Ising model on the hyperkagome lattice, with J₁, J₂ and J₂″

The infinite hyperkagome lattice has sites (1,−1,−1), (2,0,−1), (−1,1,−1), (1,0,0), (0,1,0), (−1,2,0), (−1,−1,1), (0,0,1), (2,2,1), (0,−1,2), (2,1,2), (1,2,2), repeated with periods (4,0,0), (0,4,0) and (0,0,4), with metric R² = x² + y² + z². Each site has a spin σ = ±1, and H = Σ J σᵢσⱼ, counting each pair once, with couplings labelled by symmetry class.

class | R² | example | pairs per site
1 | 2 | (1,0,0) to (0,1,0) | 2
2 | 6 | (2,0,−1) to (0,1,0) | 2
2″ | 6 | (0,1,0) to (2,2,1) | 1

Bound the ground-state energy per site, E₀, for (J₁, J₂, J₂″) = (1, 1, 1), (−3, 2, −2), (4, 3, −1), (5, −1, −2) and (−3, 1, 1).

With spatial averages C = ⟨σᵢσⱼ⟩, the energy per site is E = 2J₁C₁ + 2J₂C₂ + J₂″C₂″. An inequality that holds in every state of a small cluster can be averaged over all the cluster's symmetry images. That makes it a linear constraint on these moments in any configuration, periodic or not. Below, a, b, c, … are the values on a cluster's sites, in order, and brackets give the classes of their pairs. Each step adds a constraint that the last optimum violates, and minimizes E again. The steps were picked from a wider search, with the final certificate known.

For (1, 1, 1), E = 2C₁ + 2C₂ + C₂″. Term by term, E ≥ −5 at the moments (C₁, C₂, C₂″) = (−1, −1, −1).
On the triangle a (2,0,−1), b (1,0,0), c (0,1,0) [ab, bc in class 1; ac in 2], ⟨(a+b+c)²⟩ = 3 + 4C₁ + 2C₂ ≥ 1, as the sum is odd, so L₁ = 1 + 2C₁ + C₂ ≥ 0. It was −2 at the last optimum; now linear programming gives E ≥ −3 at (0, −1, −1).
On the equilateral triangle a (1,0,0), b (3,−1,1), c (2,1,2) [all pairs in class 2″], (a+b+c)² ≥ 1 gives L₂ = 1 + 3C₂″ ≥ 0. It was −2; now E ≥ −7/3 at (0, −1, −1/3).
On the tetrahedron a (1,0,0), b (0,1,0), c (2,2,1), d (3,1,−1) [ab in 1; cd, da in 2; bc in 2″], one of a = b, b ≠ c, c ≠ d, d ≠ a must fail. Their failure rates obey (1 − C₁)/2 + (1 + C₂″)/2 + 2(1 + C₂)/2 ≥ 1, or L₃ = 2 − C₁ + 2C₂ + C₂″ ≥ 0. It was −1/3; now E ≥ −11/5 at (−1/15, −13/15, −1/3).
The certificate is E + 11/5 = (6/5)L₁ + (1/5)L₂ + (2/5)L₃, in which no term is negative. From above, a search of periodic cells suggests σ = −1 only at (0,0,−7), (3,3,−7), (2,1,−6), (0,3,−6), (2,0,−5), (3,1,−5), (0,0,−3), (2,2,−3), (3,3,−3), (2,1,−2), (2,0,−1), (1,0,0), (0,0,1), (2,2,1), (3,3,1), (2,0,3), (1,3,3), (1,0,4), (3,2,4), (2,2,5), (3,3,5), (2,0,7), (3,1,7), (1,3,7), (3,2,8), (3,3,9), (0,3,10), (2,0,11), (3,1,11), (1,3,11), with periods (4,0,0), (0,4,0), (0,0,20) (60-site cell). Per cell 64 of 120, 112 of 120 and 40 of 60 pairs are antiparallel, which matches the optimum, so E₀ = −11/5.
Relative to the ordering energy (a uniformly random configuration’s energy minus this one’s), 11/5, the gap went 127%, 36%, 6.1%, 0, and dropping one constraint reopens it to 97% (L₁), 18% (L₂) or 6.1% (L₃). For general couplings the multipliers are (4J₁ + 2J₂)/5 on L₁, (2J₁ − 4J₂ + 5J₂″)/15 on L₂ and (4J₂ − 2J₁)/5 on L₃. Varying J₂″ alone, the proof holds for J₂″ ≥ 2/5. Below 2/5 the structure is beaten by σ = −1 only at (3,2,0), (3,3,1), (0,3,2), (2,0,3), (3,1,3), (1,3,3), with periods (4,0,0), (0,4,0), (0,0,4) (12-site cell), with moments (0, −1, 0).

For (−3, 2, −2), E = −6C₁ + 4C₂ − 2C₂″. With L₁ to L₃, E ≥ −12 at (1, −1, 1).
On the sites of L₁, (a−b+c)² ≥ 1 gives L₄ = 1 − 2C₁ + C₂ ≥ 0. It was −2; now E ≥ −6 at (0, −1, 1).
On the tetrahedron a (2,2,1), b (0,1,0), c (1,0,0), d (3,1,−1) [bc in 1; cd, da in 2; ab in 2″], one of a = b, b ≠ c, c ≠ d, d ≠ a must fail. Their failure rates obey (1 − C₂″)/2 + (1 + C₁)/2 + 2(1 + C₂)/2 ≥ 1, or L₅ = 2 + C₁ + 2C₂ − C₂″ ≥ 0. It was −1; now E ≥ −28/5 at (1/5, −3/5, 1).
On a (2,2,1), b (0,1,0), c (2,0,−1), d (3,−2,0), e (4,0,1), f (3,1,3) [bc, de, fa in 2; ab, cd, ef in 2″], one of a = b, b ≠ c, c = d, d ≠ e, e = f, f ≠ a must fail. Their failure rates obey 3(1 − C₂″)/2 + 3(1 + C₂)/2 ≥ 1, or L₆ = 4 + 3C₂ − 3C₂″ ≥ 0. It was −4/5; now E ≥ −16/3 at (1/3, −1/3, 1).
The certificate is E + 16/3 = 3L₄ + (1/3)L₆ + (1 − C₂″). Take σ = −1 only at (1,0,0), (0,1,0), (3,2,0), (3,−1,1), (0,0,1), (2,2,1), (0,−1,2), (2,1,2), (1,2,2), (1,−1,3), (2,0,3), (3,1,3), with periods (4,0,0), (0,4,4), (0,4,−4) (24-site cell). Per cell 16 of 48, 32 of 48 and 0 of 24 pairs are antiparallel, which matches the optimum, so E₀ = −16/3.
Relative to the ordering energy, 16/3, the gap went 125%, 13%, 5.0%, 0, and dropping one constraint reopens it to 92% (L₄) or 5.0% (L₆). As C₁ = 1/3 − (1/2)L₄ + (1/6)L₆ − (1/2)(1 − C₂″), any configuration within ε of E₀ has 1/3 − (1/2)ε ≤ C₁ ≤ 1/3 + (1/2)ε.

For (4, 3, −1), E = 8C₁ + 6C₂ − C₂″. With L₁ to L₆, E ≥ −6 at (0, −1, 0).
The certificate is E + 6 = (7/2)L₁ + L₅ + (1/2)(1 + C₂). Take σ = −1 only at (3,2,0), (3,3,1), (0,3,2), (2,0,3), (3,1,3), (1,3,3), with periods (4,0,0), (0,4,0), (0,0,4) (12-site cell). Per cell 12 of 24, 24 of 24 and 6 of 12 pairs are antiparallel, which matches the optimum, so E₀ = −6.
Relative to the ordering energy, 6, dropping one constraint reopens the gap to 94% (L₁) or 5.6% (L₅). For general couplings the multipliers are (2J₁ + J₂″)/2 on L₁, −J₂″ on L₅ and (4J₂ + 3J₂″ − 2J₁)/2 on (1 + C₂). Varying J₂ alone, the proof holds for J₂ ≥ 11/4. Below 11/4 the structure is beaten by σ = −1 only where 2x + z ≡ 0, 1 mod 4 (12-site cell), with moments (−1/3, −1/3, 1).

For (5, −1, −2), E = 10C₁ − 2C₂ − 2C₂″. With L₁ to L₆, E ≥ −14 at (−1, 1, 1).
On (1,0,0), (0,1,0), (0,0,1) [all pairs in class 1], (a+b+c)² ≥ 1 gives L₇ = 1 + 3C₁ ≥ 0. It was −2; now E ≥ −22/3 at (−1/3, 1, 1).
On the tetrahedron a (0,0,1), b (−1,−2,0), c (−2,0,−1), d (0,1,0) [da in 1; ab, cd in 2; bc in 2″], one of a = b, b = c, c = d, d ≠ a must fail. Their failure rates obey 2(1 − C₂)/2 + (1 − C₂″)/2 + (1 + C₁)/2 ≥ 1, or L₈ = 2 + C₁ − 2C₂ − C₂″ ≥ 0. It was −4/3; now E ≥ −6 at (−1/3, 1/3, 1).
The certificate is E + 6 = 3L₇ + L₈ + (1 − C₂″). Take σ = −1 only at (2,1,−2), (2,0,−1), (3,−2,0), (0,1,0), (0,0,1), (2,2,1), (3,3,1), (1,2,2), (0,3,2), (1,−1,3), (3,1,3), (1,0,4), with periods (4,0,0), (0,4,4), (0,4,−4) (24-site cell). Per cell 32 of 48, 16 of 48 and 0 of 24 pairs are antiparallel, which matches the optimum, so E₀ = −6.
Relative to the ordering energy, 6, the gap went 133%, 22%, 0, and dropping one constraint reopens it to 58% (L₇) or 22% (L₈). The simpler choice of σ = −1 only where 2x + z ≡ 0, 1 mod 4 (12-site cell) has moments (−1/3, −1/3, 1), so the certificate's nonzero term is L₈ = 4/3, and it lies 4/3 above the lower bound.

For (−3, 1, 1), E = −6C₁ + 2C₂ + C₂″. With L₁ to L₈, E ≥ −13/3 at (1, 1, −1/3).
On the tetrahedron a (0,1,0), b (0,0,1), c (−1,−2,0), d (−2,0,−1) [ab in 1; bc, da in 2; cd in 2″], one of a = b, b = c, c ≠ d, d = a must fail. Their failure rates obey (1 − C₁)/2 + 2(1 − C₂)/2 + (1 + C₂″)/2 ≥ 1, or L₉ = 2 − C₁ − 2C₂ + C₂″ ≥ 0. It was −4/3; now E ≥ −19/5 at (11/15, 7/15, −1/3).
On (1,−1,−1), (1,0,0), (0,1,0) [ab, bc in 1; ac in a further class 2′, with R² = 6], (a−b+c)² ≥ 1 gives 1 − 2C₁ + C₂′ ≥ 0. On (−1,2,0), (0,0,1), (−2,1,2) [ab, ac in 2; bc in a further class 2‴, with R² = 6], (b+c−a)² ≥ 1 gives 1 − 2C₂ + C₂‴ ≥ 0. On (2,0,−1), (0,1,0), (3,2,0) [ab in 2; ac in 2′; bc in a further class 4, with R² = 10], (b+c−a)² ≥ 1 gives 1 − C₂ − C₂′ + C₄ ≥ 0. On a (1,0,0), b (0,1,0), c (3,−1,1), d (0,0,1), e (2,1,2), f (1,2,2) [ab, ad, bd, ef in 1; ac, ae, ce, df in 2″; bf, de in 2‴; af, be in a further class 3″, with R² = 8; cd in 4; bc, cf in a further class 5″, with R² = 14], ⟨(a+b+c−2d+e−f)²⟩ = 9 − 8C₁ + 10C₂″ − 6C₂‴ − 4C₄ ≥ 1, so 4 − 4C₁ + 5C₂″ − 3C₂‴ − 2C₄ ≥ 0. Adding these four with weights 2, 3, 2 and 1 cancels C₂′, C₂‴ and C₄ and leaves L₁₀ = 11 − 8C₁ − 8C₂ + 5C₂″ ≥ 0. It was −4/15; now E ≥ −34/9 at (13/18, 4/9, −1/3).
The certificate is E + 34/9 = (7/36)L₂ + (8/3)L₄ + (1/12)L₁₀. Take σ = −1 only at (2,1,−2), (2,0,−1), (3,1,−1), (1,0,0), (0,1,0), (3,2,0), (0,0,1), (2,2,1), (3,3,1), (1,2,2), (0,3,2), (1,3,3), with periods (4,0,0), (0,4,0), (0,0,8) (24-site cell). Per cell 8 of 48, 16 of 48 and 16 of 24 pairs are antiparallel, and the moments are (2/3, 1/3, −1/3), so −34/9 ≤ E₀ ≤ −11/3. The gap, (1/12)·(4/3) = 1/9, comes from L₁₀ = 4/3. The search did not close it.
Relative to the ordering energy, 11/3, the gap went 18%, 3.6%, 3.0%, and dropping one constraint widens it to 14% (L₂), 91% (L₄) or 3.6% (L₁₀). The simpler choice of σ = +1 everywhere has moments (1, 1, 1), so the certificate's nonzero term is L₂ = 4, and it lies (7/36)·4 = 7/9 above the lower bound.

The searches whose results were kept took 0.8 s.